The 5dπ level of FeH²⁶⁺ at R = 0.6 bohr

An electron in ℝ³ has H = −½Δ − 26/r_A − 1/r_B in atomic units, with A and B fixed 0.6 apart. In ξ = (r_A+r_B)/0.6 and η = (r_B−r_A)/0.6, 5dπ has axial angular momentum m = 1, 2 nodes in ξ and one node in η. We enclose the 5dπ eigenvalue E.

Bounds are rounded outwards (lower ones down, upper ones up). Gaps and percentages come from the printed numbers, unless stated otherwise.

At R = 0 the level is the 5d state of charge 27, at −729/50. 4pπ and 5dπ never cross, so at large R they end at −169/8 (n = 4 on A) and −338/25 (n = 5 on A), 5dπ with parabolic numbers n₁ = 2, n₂ = 1.

With E = −(50/9)p², 2r_Ar_B(H−E) splits into
X = −∂(ξ²−1)∂ + 1/(ξ²−1) + p²(ξ²−1) − 16.2ξ on ξ > 1 and Y = −∂(1−η²)∂ + 1/(1−η²) + p²(1−η²) − 15η on |η| < 1.
Let α be X's third eigenvalue, and β Y's second. Both grow with p, and they cancel at the p of 5dπ. So any p and λ with α ≥ λ ≥ −β prove E ≥ −(50/9)p², and the reverse inequalities prove the reverse.

For a lower bound take p = 1.61 and λ = −6.7, and put ν = 16.2/2p = 810/161 and x = 3.22(ξ−1). Expand in Laguerre functions, f = √x e^(−x/2) Σ cₖLₖ⁽¹⁾(x), whose squared norms go as the binomials C(k+1,1). X is the diagonal 6.44(k+1) − ν(ν−1) − 16.2, plus D†D with D = x d/dx + x/2 − 649/161, minus 1.61/(x+6.44). D†D is a sum of squares that link neighbouring k. The last term is −1/4 plus more squares, since f²x/(x+6.44) is the minimum of (f−d)² + xd²/6.44 over a second series d with coefficients dₖ. Dropping the squares that reach k ≥ 4 can only lower X + 6.7. It leaves a diagonal tail ≥ 2.16 and this form, exact in the proof and rounded here:
−23.59c₀² − 34.30c₁² − 32.13c₂² − 17.08c₃² + (3.531c₀ + 2c₁)² + 2(2.531c₁ + 3c₂)² + 3(1.531c₂ + 4c₃)² + 0.25(c₀ − d₀)² + 0.5(c₁ − d₁)² + 0.75(c₂ − d₂)² + (c₃ − d₃)² + 0.07764(d₀ − d₁)² + 0.2329(d₁ − d₂)² + 0.4658(d₂ − d₃)².
Gaussian elimination, here and below on the exact form, gives the pivots 0.328 (d₀), −11.1 (c₀), 0.792 (d₁), −12.8 (c₁), 1.38 (d₂), 11.0 (c₂), 1.30 (d₃), 0.977 (c₃). Each negative one counts an eigenvalue under λ, and with 2 negative pivots, α ≥ −6.7.

On series Σ (2l+1)uₗPₗ⁽¹⁾(η) of associated Legendre functions, Y − 6.7 has the form Σ C(l+1,2)[(2l+1)(l²+l−21.7)uₗ² + 15(l+2)(uₗ−uₗ₊₁)² + 2.5921(l+2)(l+3)(uₗ−uₗ₊₂)²/(2l+3)]. Dropping the squares that reach l ≥ 8 leaves a tail ≥ 50.3 and this symmetric 7×7 band matrix:
l | diagonal | to l+1 | to l+2 | pivot
1 | −7.879 | −45 | −6.221 | −7.88
2 | 11.72 | −180 | −22.22 | 269
3 | 280.7 | −450 | −51.84 | 208
4 | 1318 | −900 | −98.97 | 290
5 | 4064 | −1575 | −167.5 | 497
6 | 9736 | −2520 | – | 2271
7 | 17093 | – | – | 12618
With one negative pivot, β ≥ 6.7 and E ≥ −(50/9)(1.61)² ≥ −14.41.

For an upper bound keep every square, but set the coefficients with k ≥ 4 or l ≥ 8 to zero, which can only raise α and β. At p = 1.6, λ = −6.8 and ν = 81/16, X + 6.8 gives
−23.82c₀² − 34.83c₁² − 33.05c₂² − 18.47c₃² + (3.563c₀ + 2c₁)² + 2(2.563c₁ + 3c₂)² + 3(1.563c₂ + 4c₃)² + 4(0.5625c₃)² + 0.25(c₀ − d₀)² + 0.5(c₁ − d₁)² + 0.75(c₂ − d₂)² + (c₃ − d₃)² + 0.07813(d₀ − d₁)² + 0.2344(d₁ − d₂)² + 0.4688(d₂ − d₃)² + 0.7813d₃²,
with pivots 0.328 (d₀), −11.1 (c₀), 0.794 (d₁), −13.0 (c₁), 1.39 (d₂), 10.6 (c₂), 2.08 (d₃), −1.44 (c₃), so α < −6.8. Y − 6.8 gives Σ C(l+1,2)[(2l+1)(l²+l−21.8)uₗ² + 15(l+2)(uₗ−uₗ₊₁)² + 2.56(l+2)(l+3)(uₗ−uₗ₊₂)²/(2l+3)]:
l | diagonal | to l+1 | to l+2 | pivot
1 | −8.256 | −45 | −6.144 | −8.26
2 | 9.943 | −180 | −21.94 | 255
3 | 275.7 | −450 | −51.2 | 196
4 | 1308 | −900 | −97.75 | 215
5 | 4045 | −1575 | −165.4 | −811
6 | 9965 | −2520 | – | 15045
7 | 21209 | – | – | 20948
With 2 negative pivots, β < 6.8 and E < −14.22.

Keeping N Laguerre and L Legendre terms, and tuning p, gives these bounds on E. The spreads are the distances between the two bounds on α, and on β, at the true p.
N | L | α spread | β spread | lower | upper | gap/(−E) | time
0 | 0 | – | – | −39.0 | none | – | 7 ms
4 | 3 | 0.05 | 5 | −16.6 | −13.1 | 24% | 10 ms
4 | 5 | 0.05 | 0.5 | −14.67 | −14.30 | 2.6% | 10 ms
4 | 7 | 0.05 | 0.002 | −14.367 | −14.331 | 0.25% | 10 ms
5 | 7 | 0.0005 | 0.002 | −14.3613 | −14.3596 | 0.012% | 10 ms
6 | 9 | 2×10⁻⁵ | 2×10⁻⁶ | −14.359964 | −14.359951 | 9.1×10⁻⁵% | 10 ms
8 | 9 | 1×10⁻⁷ | 2×10⁻⁶ | −14.3599600 | −14.3599589 | 7.7×10⁻⁶% | 10 ms
The first row, with no squares, solves 12p + 8.1/p − 65.61/p² = 25.45. With long cuts but one whole group of squares omitted, the bound is −26.3 without 15(1−η) (83% too low), −20.1 without D†D (40% too low), −15.7 without p²(1−η²) (9.3% too low) and −14.412 without the differences of the dₖ (0.36% too low).

Uncertified, the eigenfunctions of X and Y for 5dπ have ⟨ξ⟩ = 2.582, ⟨ξ²⟩ = 9.287, ⟨η⟩ = 0.281 and ⟨η²⟩ = 0.271. So ⟨1/r_A⟩ = (10/3)(2.582 + 0.281)/(9.287 − 0.271) = 1.06, ⟨1/r_B⟩ = (10/3)(2.582 − 0.281)/(9.287 − 0.271) = 0.851. Their unrounded values give ⟨−½Δ⟩ = 14.0 and, by the virial theorem, dE/dR = 0.58.

Changing the number of η nodes from 1, cuts that reach a gap of 0.01% before rounding give:
level | ξ, η nodes | p | N | L | E
4pπ | 2, 0 | 2.0 | 5 | 7 | [−22.006, −22.005]
5dπ | 2, 1 | 1.6 | 5 | 8 | [−14.361, −14.359]
6fπ | 2, 2 | 1.4 | 6 | 8 | [−10.150, −10.149]
7gπ | 2, 3 | 1.2 | 7 | 8 | [−7.4840, −7.4833]
8hπ | 2, 4 | 1.0 | 10 | 9 | [−5.7147, −5.7145]